Bazley's bounds for two particles on a sphere around a magnetic monopole, with inverse-quartic repulsion

Two charged particles on a sphere that is pierced evenly by three flux quanta have H = ½(π₁² + π₂²) + V, with V = 10/r⁴ along the chord r, for unit radius. The π are kinetic momenta, every Landau level is kept, and there is no Zeeman term. E is the lowest level with total angular momentum 0, whose states are spatially antisymmetric.

Bounds are rounded outwards (lower ones down, upper ones up); a tiny safety margin can shift even round values. Gaps come from the printed numbers.

Write the state as f(r) times the free state in the lowest Landau level. On f, H = 3/2 + K + V, and means ⟨…⟩ have the weight r⁷ on [0, 2]. Here Krᵏ = ¼k(k + 8) rᵏ − k(k + 6) rᵏ⁻², so Kr² = −16 + 5r². ⟨Krᵏ⟩ = 0 gives ⟨r⁻⁴⟩ = 1/8, ⟨r⁻²⟩ = 1/3, ⟨r²⟩ = 16/5, ⟨r⁴⟩ = 32/3, ⟨r⁶⟩ = 256/7 and ⟨r⁸⟩ = 128.

K has eigenfunctions f₀ = 1 and f₁ = 1 − (5/16)r², at 0 and 5, and ⟨f₁²⟩ = ⟨1 − (5/8)r² + (25/256)r⁴⟩ = 1 − 2 + 25/24 = 1/24. If P projects on the first n, Schwarz's inequality gives Bazley's V ≥ P(PV⁻¹P)⁻¹P. K plus this smaller operator is an n × n matrix with all other levels untouched, so its levels are lower bounds. V⁻¹ = r⁴/10 needs
⟨f₀|r⁴|f₀⟩ = ⟨r⁴⟩ = 32/3
⟨f₀|r⁴|f₁⟩ = ⟨r⁴ − (5/16)r⁶⟩ = 32/3 − 80/7 = −16/21
⟨f₁|r⁴|f₁⟩ = ⟨r⁴ − (5/8)r⁶ + (25/256)r⁸⟩ = 32/3 − 160/7 + 25/2 = 13/42.
Normalized, V⁻¹ ≈ [[1.067, −0.3733], [−0.3733, 0.7429]], which is inverted before rounding.
n = 1 gives the level 10/(32/3) ≈ 0.938 < 5, so E − 3/2 ≥ 0.937.
For n = 2, inverting and adding K gives [[1.1375, 0.5715], [0.5715, 6.6333]], with lowest eigenvalue 3.8854 − √(2.7479² + 0.5715²) ≈ 1.079 < 12, so E − 3/2 ≥ 1.078.

From above, ⟨1/r⁴ − (5/16)/r²⟩ = 1/8 − 5/48 = 1/48 and ⟨1/r⁴ − (5/8)/r² + 25/256⟩ = 1/8 − 5/24 + 25/256 = 11/768 give the Ritz matrix [[1.250, 1.021], [1.021, 8.438]], with lowest eigenvalue 4.844 − √(3.594² + 1.021²) ≈ 1.108. Here are the bounds on E − 3/2, with gaps relative to V's shift of this level, about 1.10.
n | lower | upper | gap
1 | 0.937 | 1.251 | 29%
2 | 1.078 | 1.108 | 2.7%
4 | 1.09808 | 1.09848 | 0.036%
8 | 1.0984149 | 1.0984234 | 0.00077%
16 | 1.0984189082 | 1.0984189170 | 8.0×10⁻⁷%
Inner projections and Rayleigh–Ritz on 12 powers of r, odd ones included (70 ms), give 1.0984189081 ≤ E − 3/2 ≤ 1.0984189158. Altogether 2.5984189082 ≤ E ≤ 2.5984189158.